Two electrons on a ring with a lattice of four wells

Two electrons (ħ = m = 1) move in the continuum on a ring of circumference 12, with −6 ≤ x ≤ 6, in the potential v(x) = −0.2 cos(πx/1.5). They have the softened Coulomb repulsion w(r) = 0.5/√(r² + 0.0625) along the chord r = (12/π)|sin(πΔx/12)|. E is the lowest singlet without flux. What does a flux Φ of half a quantum do?

Bounds, including those on w and one-electron levels, are rounded outwards (lower ones down, upper ones up). Gaps come from the printed numbers.

The lowest one-electron levels are:
Φ | orbital | free wavenumber | energy to first order in v | certified at least
0 | 1 | 0 | 0 + 0 | −0.010
0 | 2, 3 | ±(1/6)π | 0.137 + 0 ± 0 | 0.125, 0.125
0 | 4, 5 | ±(1/3)π | 0.548 + 0 ± 0.100 | 0.446, 0.645
½ | 1, 2 | ±(1/12)π | 0.034 + 0 ± 0 | 0.024, 0.024
Dropping w gives E ≥ −2 × 0.010 = −0.020, and w ≥ w(12/π) ≥ 0.130 raises that to 0.110.

A preliminary trial state gives E ≤ 0.21. Bazley's inequality w ≥ P[P(w + c)⁻¹P]⁻¹P − c holds for any projection P and shift c > 0. If P keeps the orbital products with energy under the cutoff 0.21 + c, all others stay at or above 0.21, and a finite matrix gives the bound. For the orbitals (1,1) alone, ⟨w⟩ ≈ 0.344 would become 1/4.389 − 0.02 ≈ 0.208 at c = 0.02. The cutoff 0.23 keeps (1,1), (1,2) and (1,3), where 1/(w + 0.02) ≈ [[4.389, 0, 0], [0, 3.048, 0], [0, 0, 3.048]]. From unrounded entries and orbital energies, H becomes [[0.1897, 0, 0], [0, 0.4241, 0], [0, 0, 0.4241]], which gives 0.189.

Rayleigh–Ritz gives upper bounds, and gaps are relative to w's effect, 0.221.
c | cutoff | states | lower | upper | gap | time
0.02 | 0.23 | 3 | 0.18 | 0.33 | 68% | 30 ms
1 | 1.21 | 14 | 0.1996 | 0.2018 | 1.0% | 30 ms
3 | 3.21 | 38 | 0.20035 | 0.20078 | 0.19% | 30 ms
10 | 10.21 | 127 | 0.200546 | 0.200593 | 0.021% | 40 ms
30 | 30.21 | 351 | 0.2005667 | 0.2005715 | 0.0022% | 0.12 s
So 0.2005667 ≤ E ≤ 0.2005715.

The same method encloses the other states.
state | bound without w | main orbitals and weight | lower | upper | minus E
lowest triplet at Φ = 0 | 0.115 | degenerate | 0.2764513 | 0.2764590 | [0.0758798, 0.0758923]
lowest singlet at Φ = ½ | 0.048 | degenerate | 0.2674338 | 0.2674386 | [0.0668623, 0.0668719]
lowest triplet at Φ = ½ | 0.048 | degenerate | 0.2097061 | 0.2097139 | [0.0091346, 0.0091472]
The flux raises the ground state by between 0.0091346 and 0.0091472. The ground state is a singlet at Φ = 0 and a triplet at Φ = ½.

Other repulsions give:
w | ground state at Φ = 0 | at Φ = ½ | shift
0.05/√(r² + 0.0625) | singlet [0.01363, 0.01365] | triplet [0.06564, 0.06565] | [0.05199, 0.05202]
0.125/√(r² + 0.0625) | singlet [0.05386, 0.05387] | triplet [0.09014, 0.09015] | [0.03627, 0.03629]
0.25/√(r² + 0.0625) | singlet [0.10905, 0.10907] | triplet [0.13050, 0.13051] | [0.02143, 0.02146]
0.75/√(r² + 0.0625) | singlet [0.28276, 0.28277] | triplet [0.28732, 0.28733] | [0.00455, 0.00457]